Partition function of an Ising spin glass on a prism over a 5-gon

Spins σ = ±1 on sites a to j have H = −ΣJσσ′ over 15 bonds.
J = 1: ch, di, ej
J = −1: ab, af, bc, fg, gh, ij
J = 3: cd, de, fj
J = −3: ae, bg, hi
Bound ln Z at kT = 2.

Bounds are rounded outwards (lower ones down, upper ones up), and the gaps between them come from the printed numbers.

As a trial state, keep only the tree ae, af, bg, cd, de, fg, fj, gh, hi. Correlations multiply along it, with t₁ = tanh(1/2) = 0.4621 and t₃ = tanh(3/2) = 0.9051, so the other bonds' J⟨σσ⟩ are: ab via fg, t₁²t₃; bc via gfaed, −t₁²t₃⁴; ch via deafg, t₁³t₃³; di via eafgh, −t₁³t₃³; ej via af, t₁t₃²; ij via hgf, t₁²t₃². Gibbs–Bogoliubov adds (t₁²t₃ + t₁t₃² + t₁²t₃² − t₁²t₃⁴)/T to 10 ln 2 + 6 ln cosh(3/2) + 3 ln cosh(1/2), so ln Z ≥ 12.726. Retuning the tree's correlations gives 12.881, with af moving most, to −0.78.

If a random tree contains each bond with probability ρ, then H is the mean of tree models with couplings J/ρ, and convexity bounds ln Z from above. With the two trees
ab, ae, bg, cd, ch, ej, fg, gh, ij
ae, af, bc, bg, cd, de, di, fj, hi
equally likely, ln Z ≤ 10 ln 2 + (9/2) ln cosh(1) + 3 ln cosh(3/2) + (3/2) ln cosh(3) ≤ 14.914. Weighting all spanning trees by Π|J| makes ρ = |J| times the effective resistance: it runs from about 0.44 on di to 63/79 on bg. The unrounded values give 14.796.

Any n sites can hold Σρ ≤ n − 1, and within that limit the best ρ evens out |J|/ρ. The densest part is the whole graph, with Σ|J| = 27 for nine tree bonds. So ln Z ≤ 10 ln 2 + 9 ln cosh(3/2) ≤ 14.631, whatever the signs.

Splitting Z by the relative signs of some spins merges them into one, which feels the sum of their fields. Each line bounds one branch's ln Z with its own best ρ, after any constant ΣJσσ′/T among the merged spins.
b = h: field −a − 4g − 3i; 9 ln 2 + ln cosh(2) + 7 ln cosh(3/2) ≤ 13.552
b = −h: field −a − 2c − 2g + 3i; 9 ln 2 + 5 ln cosh(8/5) + 3 ln cosh(3/2) ≤ 13.539
b = h = d: field −a + 3c + 3e − 4g − 2i; 8 ln 2 + ln cosh(2) + 2 ln cosh(7/4) + 4 ln cosh(3/2) ≤ 12.4652
b = h = −d: field −a − 3c − 3e − 4g − 4i; 8 ln 2 + 2 ln cosh(2) + 4 ln cosh(7/4) + ln cosh(3/2) ≤ 13.3971
b = −h = d: field −a + c + 3e − 2g + 4i; 8 ln 2 + ln cosh(2) + 2 ln cosh(7/4) + 3 ln cosh(3/2) + ln cosh(1/2) ≤ 11.7299
b = −h = −d: field −a − 5c − 3e − 2g + 2i; 8 ln 2 + ln cosh(5/2) + 2 ln cosh(7/4) + ln cosh(3/2) + 3 ln cosh(4/3) ≤ 12.5095
The table sums Z over these branches and those of further splits, giving each its own retuned tree for the lower bound. The spins are picked greedily for the upper bound, in an untimed search. Gaps are relative to ln Z − 10 ln 2, which by enumeration is 6.071.
spins merged | ln Z ≥ | ln Z ≤ | gap | time
bh | 12.915 | 14.239 | 22% | 0.08 s
bhd | 12.919 | 14.088 | 19% | 0.1 s
bhda | 12.982 | 13.538 | 9.2% | 0.3 s
bhdaj | 12.999 | 13.239 | 4.0% | 0.4 s
bhdajf | 13.002 | 13.003 | 0.016% | 0.06 s

Of five rings of 4 bonds, bchg, cdih and deji are frustrated; of two rings of 5 bonds, abcde is frustrated. Enumeration gives the levels −23 (×2), −19 (×10), −17 (×10), −15 (×8), … and ln Z = 13.002. Bethe's choice ρ = 1 gives 13.145, which the bounds already show to be too high. At other temperatures, without branching, ln Z is bounded as follows.
T | tree ≥ | exact | reweighted ≤
8 | 7.37 | 7.41 | 7.55
4 | 8.62 | 8.74 | 9.26
1 | 23.77 | 23.79 | 27.72
1/2 | 46.69 | 46.69 | 54.70